Onsager's lower bound for Og³⁸⁺

The oganesson ion Og³⁸⁺ has 80 electrons and a fixed nucleus, with H = Σᵢ(−½∇ᵢ² − 118/rᵢ) + W (continuum, nonrelativistic, atomic units), where W sums 1/rᵢⱼ over 3160 pairs. Bound its lowest energy E by replacing W with a one-electron potential.

Bounds are rounded outwards (lower ones down, upper ones up). Gaps and percentages come from the printed numbers.

The Hartree–Fock determinant [Xe] 4f¹⁴ 5d¹⁰ 5f² ³H gives E ≤ −45660. Its repulsion, 13138, is a spherical Hartree energy of 13734 less X = 596 for exchange and self-interaction. Dropping W leaves hydrogenic shells with 2, 8, 18, 32 and 20 electrons, so E ≥ −118²(2/2 + 8/8 + 18/18 + 32/32 + 20/50) ≥ −61266.

Smear each electron into a unit cloud ∝ exp(−|x − xᵢ|²/s²). By Newton's theorem two clouds repel by at most 1/rᵢⱼ, and the 80 clouds minus any screening charge σ have positive Coulomb energy, a square that we drop. If σ is a sum of Gaussians with charges q and radii a,

W ≥ Σᵢu(rᵢ) − D,  u(r) = Σq erf(r/√(a² + s²))/r − 1/(√(2π)s),  D = ΣΣqq′/√(π(a² + a′²)).

The electrons are now independent, so E is at least the sum of the 80 lowest levels of −½∇² − 118/r + u, less D. One Gaussian, with q = 67.5, a = 0.15 and s = 0.039, makes u = 67.5 erf(r/√0.024021)/r − 1/(0.039√(2π)) and D = 67.5²/(0.15√(2π)) ≤ 12117.88. Sturm counts bound the levels from below, per electron: 1s² −6482.27, 2s² −1278.89, 2p⁶ −1273.45, 3s² −377.65, 3p⁶ −368.46, 3d¹⁰ −348.64, 4s² −153.48, 4p⁶ −146.67, 4d¹⁰ −131.90, 4f¹⁴ −105.82, 5s² −89.40, 5p⁶ −86.21, 5d¹⁰ −79.70, 5f² −69.63, so E ≥ −35235.26 − 12117.88 ≥ −47354.

Mean radii run from 0.013 to 0.51, so let each electron take, at each r, the allowed s that makes u largest. Each row refits the parameters (the first four rows start from the later ones), and its gap is measured from −45660.

Gaussians in σ | total charge | allowed widths | E ≥ | gap | gap/X | seconds
1 | 67.5 | 0.039 | −47354 | 1694 | 2.84 | 0.4
4 | 80.1 | 0.032 | −46779 | 1119 | 1.88 | 0.4
4 | 80.2 | 0.019, 0.06 | −46424 | 764 | 1.28 | 0.4
5 | 80.1 | 0.015, 0.034, 0.082 | −46333 | 673 | 1.13 | 0.5
1 | 65.7 | all | −47060 | 1400 | 2.35 | 0.3
2 | 75.5 | all | −46326 | 666 | 1.12 | 0.3
3 | 78.9 | all | −46250 | 590 | 0.990 | 0.9
4 | 79.7 | all | −46238 | 578 | 0.970 | 1
5 | 80 | all | −46236 | 576 | 0.966 | 1

Of the first row's gap, more Gaussians alone remove 34%, free widths alone 17%, and both 66%.

With the single width 0.032, (q, a) = (4.3, 0.037), (13.4, 0.069), (32.3, 0.17), (30.1, 0.39) gives D ≤ 13106.33 and, per electron, the lower bounds 1s² −6384.76, 2s² −1220.11, 2p⁶ −1204.76, 3s² −369.35, 3p⁶ −356.88, 3d¹⁰ −328.89, 4s² −143.26, 4p⁶ −136.46, 4d¹⁰ −122.32, 4f¹⁴ −101.53, 5s² −73.37, 5p⁶ −70.13, 5d¹⁰ −63.73, 5f² −55.03, so E ≥ −33671.96 − 13106.33 ≥ −46779.

The last row's (q, a) = (1.3, 0.011), (4.7, 0.03), (13.6, 0.073), (33.1, 0.18), (27.3, 0.41) gives D ≤ 13498.39 (the unrounded sum of self-energies near 61.3, 294, 1011, 2428, 725 and cross terms near 216, 270, 269, 97.6, 914, 962, 352, 2615, 1006, 2277). At a few radii, with one term for each Gaussian and the smeared electron's self-energy last, adding the terms as rounded:

r | best s | u(r) | screened charge 118 − ru
0.01 | 0.0093 | 88 + 163 + 207 + 207 + 75 − 43 = 697 | 111.0
0.03 | 0.015 | 42 + 124 + 195 + 205 + 75 − 27 = 614 | 99.6
0.1 | 0.033 | 13.0 + 46.9 + 125.5 + 185.5 + 73.4 − 12.1 = 432.2 | 74.8
0.3 | 0.081 | 4.3 + 15.7 + 45.3 + 106.8 + 62.8 − 4.9 = 230.0 | 49.0
1 | 0.36 | 1.30 + 4.70 + 13.60 + 33.09 + 27.04 − 1.11 = 78.62 | 39.4

Its lowest levels, beside those of the bare nucleus:

subshell | electrons | −118²/2n² | level ≥ | running sum
1s | 2 | −6962 | −6277.24 | −12554.48
2s | 2 | −1741 | −1191.03 | −14936.54
2p | 6 | −1741 | −1165.25 | −21928.04
3s | 2 | −774 | −362.81 | −22653.66
3p | 6 | −774 | −349.00 | −24747.66
3d | 10 | −774 | −322.46 | −27972.26
4s | 2 | −435 | −137.73 | −28247.72
4p | 6 | −435 | −130.68 | −29031.80
4d | 10 | −435 | −117.22 | −30204.00
4f | 14 | −435 | −98.28 | −31579.92
5s | 2 | −278 | −65.53 | −31710.98
5p | 6 | −278 | −62.16 | −32083.94
5d | 10 | −278 | −55.87 | −32642.64
5f | 2 | −278 | −47.46 | −32737.56

So E ≥ −32737.56 − 13498.39 ≥ −46236, and the gap of 576 is 1.3% of the upper bound's size and 4.4% of the repulsion. Deleting each Gaussian in turn, without refitting, costs 61, 353, 1299, 2894 and 771.

Evaluating each step in the determinant splits the gap (uncertified):

source | first row | last row
smearing | 709 | 252
square: clouds about their spherical mean | 437 | 320
square: that mean minus σ | 481 | 1
the rest: orbital relaxation, mesh and rounding | 67 | 3

The hole energy, u minus the potential of σ, stands in for exchange. Per electron:

orbital | ⟨r⟩ | s there | exchange | hole energy | ratio
1s | 0.013 | 0.010 | −41.9 | −63.8 | 1.5
2s | 0.053 | 0.021 | −17.9 | −30.9 | 1.7
2p | 0.045 | 0.019 | −17.9 | −34.2 | 1.9
3s | 0.13 | 0.040 | −9.54 | −17.2 | 1.8
3p | 0.12 | 0.037 | −9.41 | −18.1 | 1.9
3d | 0.10 | 0.033 | −9.31 | −19.2 | 2.1
4s | 0.26 | 0.070 | −5.30 | −9.72 | 1.8
4p | 0.26 | 0.070 | −5.15 | −9.97 | 1.9
4d | 0.25 | 0.068 | −4.92 | −10.2 | 2.1
4f | 0.23 | 0.063 | −4.55 | −10.4 | 2.3
5s | 0.49 | 0.14 | −2.70 | −5.18 | 1.9
5p | 0.49 | 0.14 | −2.53 | −5.17 | 2.0
5d | 0.50 | 0.15 | −2.18 | −5.07 | 2.3
5f | 0.51 | 0.15 | −2.03 | −4.86 | 2.4

Summed over the determinant's electrons, hole energies overshoot exchange by 44, 124, 166, 172 and 55 in shells n = 1, 2, 3, 4 and 5. The gap is 13 times the 5f orbital's binding energy, 45.8, far too coarse for ionization energies.